A parabolic quantum dot with Dresselhaus coupling in a magnetic field

An electron in the continuum plane has H = ½π² + 1.125r² + (1/3)(σ_xπ_x − σ_yπ_y) − 0.25σ_z, with π = p + 2(−y, x) for a field B = 4, Pauli matrices σ and ħ = m = e = 1. Enclose E, the lowest level with J = L_z − σ_z/2 = −5/2.

Bounds, including intermediate ones, are rounded outwards (lower ones down, upper ones up). Relative gaps and percentages come from the printed numbers.

The Fock–Darwin frequencies are Ω = √(2.25 + 4) = 2.5 and Ω ± B/2 = 4.5 and 0.5. With n₊ and n₋ circular quanta, L_z = n₊ − n₋ and the energy is 2.5 + 4.5n₊ + ½n₋ − 0.25σ_z. The coupling raises n₊ while turning ↓ to ↑, with the squared element (1/3·4.5)²(n₊ + 1)/2.5 = 0.9(n₊ + 1), and raises n₋ while turning ↑ to ↓, with (1/90)(n₋ + 1). The sector is a chain with energies aᵢ and bonds bᵢ from i to i + 1:
i | n₊, n₋, spin | aᵢ | bᵢ²
0 | 0, 2, ↑ | 3.25 | 1/30
1 | 0, 3, ↓ | 4.25 | 0.9
2 | 1, 3, ↑ | 8.25 | 2/45
3 | 1, 4, ↓ | 9.25 | 1.8
4 | 2, 4, ↑ | 13.25 | 1/18
5 | 2, 5, ↓ | 14.25 | 2.7
6 | 3, 5, ↑ | 18.25 | 1/15

Read as a gauge field, the coupling costs 1/9, and the diamagnetic inequality gives H ≥ 1.5 − 1/9 − 0.25 = 41/36. Completing a square on each mode instead leaves 2.5 + 0.25 − 0.2 for ↓ and 2.5 − 0.25 − 1/45 for ↑, so H ≥ 401/180.

Cutting the chain gives upper bounds. For lower bounds, Cauchy–Schwarz trades each bond b of the tail for shifts −w and −b²/w of its two sites. If the tail then stays above ε, there are at most as many levels below ε as negative pivots dᵢ = aᵢ − ε − bᵢ²/dᵢ₊₁.

Keep 3 sites, with w alternating between 0.0076 and 0.18 from b₂ on. Site 3 becomes 9.25 − 0.18 − (2/45)/0.0076 ≥ 3.222046, and site 4 becomes 13.25 − 0.0076 − 1.8/0.18 ≥ 3.242400. Every two sites these rise by 3.5 and 0. At ε = 3.211234:
  d₂ = 5.038766 − 0.0076 ≈ 5.03117
  d₁ = 1.038766 − 0.9/5.03117 ≈ 0.859881
  d₀ = 0.038766 − (1/30)/0.859881 ≈ 0.00000095
With no negative pivots, E ≥ 3.211234. The plain cut at ε = 3.211247 has
  d₂ = 5.038753
  d₁ = 1.038753 − 0.9/5.038753 ≈ 0.8601374
  d₀ = 0.038753 − (1/30)/0.8601374 ≈ −0.00000050
With one negative pivot, E ≤ 3.211247.

Keep 5 sites, with w alternating between 0.0052 and 0.18 from b₄ on. Site 5 becomes 14.25 − 0.18 − (1/18)/0.0052 ≥ 3.38623931623, and site 6 becomes 18.25 − 0.0052 − 2.7/0.18 ≥ 3.24480000000. Every two sites these rise by 2.9 and 0. At ε = 3.21123492766:
  d₄ = 10.03876507234 − 0.0052 ≈ 10.033565072
  d₃ = 6.03876507234 − 1.8/10.033565072 ≈ 5.859367223
  d₂ = 5.03876507234 − (2/45)/5.859367223 ≈ 5.03117987709
  d₁ = 1.03876507234 − 0.9/5.03117987709 ≈ 0.859880591565
  d₀ = 0.03876507234 − (1/30)/0.859880591565 ≈ 0.0000000000028
With no negative pivots, E ≥ 3.21123492766. The plain cut at ε = 3.21123492785 has
  d₄ = 10.03876507215
  d₃ = 6.03876507215 − 1.8/10.038765 ≈ 5.85946015
  d₂ = 5.03876507215 − (2/45)/5.85946015 ≈ 5.0311799972
  d₁ = 1.03876507215 − 0.9/5.0311799972 ≈ 0.859880595645
  d₀ = 0.03876507215 − (1/30)/0.859880595645 ≈ −0.0000000000032
With one negative pivot, E ≤ 3.21123492785.

In exact arithmetic, with gaps relative to the oscillator energy 2.5:
sites | first w | lower | upper | relative gap | seconds
1 | 0.039 | 3.210 | 3.251 | 0.016 | 0.03
2 | 0.18 | 3.2111 | 3.2178 | 0.0027 | 0.04
3 | 0.0076 | 3.211234 | 3.211247 | 5.2e-6 | 0.04
4 | 0.18 | 3.21123492 | 3.21123528 | 1.4e-7 | 0.05
5 | 0.0052 | 3.21123492766 | 3.21123492785 | 7.6e-11 | 0.04

The eigenstate's weights on sites 0 to 4 are about 0.9554, 0.0430, 0.0015, 2.0e-6 and 3.5e-8 (uncertified). They give ⟨σ_z⟩ ≈ 0.914. Second-order perturbation theory from site 0 gives 3.25 − (1/30)/1 ≈ 3.21667, which is above the best upper bound by 0.22% of 2.5.

The lowest level at six values of J:
J | without the coupling | lower | upper
3/2 | 7.25 | 6.84149 | 6.84150
1/2 | 2.75 | 2.53629 | 2.53630
−1/2 | 2.25 | 2.23667 | 2.23668
−3/2 | 2.75 | 2.72376 | 2.72377
−5/2 | 3.25 | 3.21123 | 3.21124
−7/2 | 3.75 | 3.69905 | 3.69906
Of these, J = −1/2 is the lowest. Any other J has n₊ ≥ 2 or n₋ ≥ 4, so its quanta carry at least 2. Completing squares with a share 0.3 of that energy absorbs the coupling, and leaves at least 2.5 + 0.7·2 + min(0.25 − 0.2/0.3, −0.25 − (1/45)/0.3) ≥ 3.483, so J = −1/2 is the ground state.